Rydberg blockade on a king's graph with vacancies (12 atoms), at detuning Δ = 1

12 atoms sit on a square grid of spacing 1 (dots are empty):
  1  2  3  4  5
  .  6  7  8  9
 10 11  .  . 12
A radius of 1.6 blockades 24 pairs: 1–2, 1–6, 2–3, 2–6, 2–7, 3–4, 3–6, 3–7, 3–8, 4–5, 4–7, 4–8, 4–9, 5–8, 5–9, 6–7, 6–10, 6–11, 7–8, 7–11, 8–9, 8–12, 9–12, 10–11. No such pair may be doubly excited. In units of half the Rabi frequency, H = −Σ σˣᵢ − Δk on the allowed configurations, where k counts excited atoms and Δ = 1. Bound the lowest energy E₀.

Bounds, including those on Hψ/ψ, ⟨k⟩ and the cliques' levels, are rounded outwards (lower ones down, upper ones up). Widths come from the printed bounds.

Keeping the blockade only inside the cliques {1}, {2,3,6,7}, {4,5,8,9}, {10,11}, {12} enlarges the space, which can only lower the energy. Each clique is then a superatom whose drive grows as √size, with lowest level −(1 + √(1 + 4×4))/2 > −2.562, −(1 + √(1 + 4×2))/2 = −2 and −(1 + √(1 + 4×1))/2 > −1.619, so E₀ ≥ −2×2.562 − 2 − 2×1.619 = −10.362.

Off-diagonal elements are ≤ 0, so E₀ ≥ min Hψ/ψ for any ψ > 0 (Barta). The N(k) configurations with k excitations leave at most F(k) atoms free to be excited. Take ψ = 0.89ᵏ. Then Hψ/ψ (last column) is lowest for an excited set that leaves the most free:
k | N | such a set | its free atoms | F | −k/0.89 − k − 0.89F ≥
0 | 1 | {} | {1…12} | 12 | −10.68
1 | 12 | {1} | {3,4,5,7…12} | 9 | −10.14
2 | 42 | {1,10} | {3,4,5,7,8,9,12} | 7 | −10.48
3 | 50 | {1,5,12} | {3,7,10,11} | 4 | −9.94
4 | 22 | {1,3,5,12} | {10,11} | 2 | −10.28
5 | 3 | {1,3,5,10,12} | {} | 0 | −10.62
So this ψ gives E₀ ≥ −10.68. From above, ψ = 1.1ᵏ weights the rows by N×1.21ᵏ ≈ 1, 14.5, 61.5, 88.6, 47.2, 7.78. The unrounded weights give ⟨k⟩ ≥ 2.860, so E₀ ≤ −(1 + 2/1.1)⟨k⟩ ≤ −8.06.

Now let ψ be any function of k. Barta gives E₀ ≥ −10.23 if every ratio r(k) = ψ(k+1)/ψ(k) has F(k)r(k) ≤ 10.23 − k − k/r(k−1). Rounding each down:
  r(0) = 10.23/12 → 0.852
  r(1) = (10.23 − 1 − 1/0.852)/9 → 0.895
  r(2) = (10.23 − 2 − 2/0.895)/7 → 0.856
  r(3) = (10.23 − 3 − 3/0.856)/4 → 0.931
  r(4) = (10.23 − 4 − 4/0.931)/2 → 0.966
and finally 10.23 − 5 − 5/0.966 ≈ 0.054 ≥ 0. This is a tridiagonal eigenproblem with squared off-diagonals (k+1)F(k) = 12, 18, 21, 16, 10. Rayleigh's upper bound replaces F(k) by its mean (k+1)N(k+1)/N(k), giving 12, 2²×42/12 ≈ 14.0, 3²×50/42 ≈ 10.7, 4²×22/50 ≈ 7.04, 5²×3/22 ≈ 3.41.

Or each excited atom brings its own factor:
atoms | neighbours | factor | true occupation ≈
1 | 1: {2,6} | 1.27 | 0.66
10 | 10: {6,11} | 0.97 | 0.47
12 | 12: {8,9} | 1.32 | 0.67
5 | 5: {4,8,9} | 1.21 | 0.62
11 | 11: {6,7,10} | 0.97 | 0.19
2 | 2: {1,3,6,7} | 0.54 | 0.03
9 | 9: {4,5,8,12} | 0.39 | 0.02
3 | 3: {2,4,6,7,8} | 0.9 | 0.40
4 | 4: {3,5,7,8,9} | 0.53 | 0.03
6 | 6: {1,2,3,7,10,11} | 0.26 | 0.003
7 | 7: {2,3,4,6,8,11} | 0.9 | 0.17
8 | 8: {3,4,5,7,9,12} | 0.27 | 0.003
Of the 130 configurations, none is worse than the first of these three:
  {2,8,11} excited, none free: −3 − 1/0.54 − 1/0.27 − 1/0.97 ≥ −9.587
  {2,8,10} excited, none free: −3 − 1/0.54 − 1/0.27 − 1/0.97 ≥ −9.587
  {6,8} excited, none free: −2 − 1/0.26 − 1/0.27 ≥ −9.550
So E₀ ≥ −9.587, against −10.68 with one factor.

Barta's and Rayleigh's bounds, each optimized separately, with parameters counted after symmetry and widths relative to the 3.8338 that driving provably gains below −5:
  ψ(k), from the two tridiagonal eigenvalues (5 parameters): [−10.2225, −8.1666], 54%
  a factor per excited atom (12 parameters): [−9.5204, −8.8115], 18%
  × a function of k (16 parameters): [−9.2325, −8.8169], 11%
  × a factor per free atom (24 parameters): [−8.9277, −8.8323], 2.5%
  × pair factors at distance 2 in the blockade graph (42 parameters): [−8.8657, −8.8333], 0.85%
  eigenvector (all 130 configurations): [−8.8339, −8.8338]

Elsewhere ψ(k) gives [−2.61, −2.41] at Δ = −4, [−7.45, −5.92] at Δ = 0, [−13.76, −11.73] at Δ = 2 and [−100.50, −100.17] at Δ = 20. For large Δ the ends approach −5Δ − 10/Δ and −5Δ − 3.41/Δ.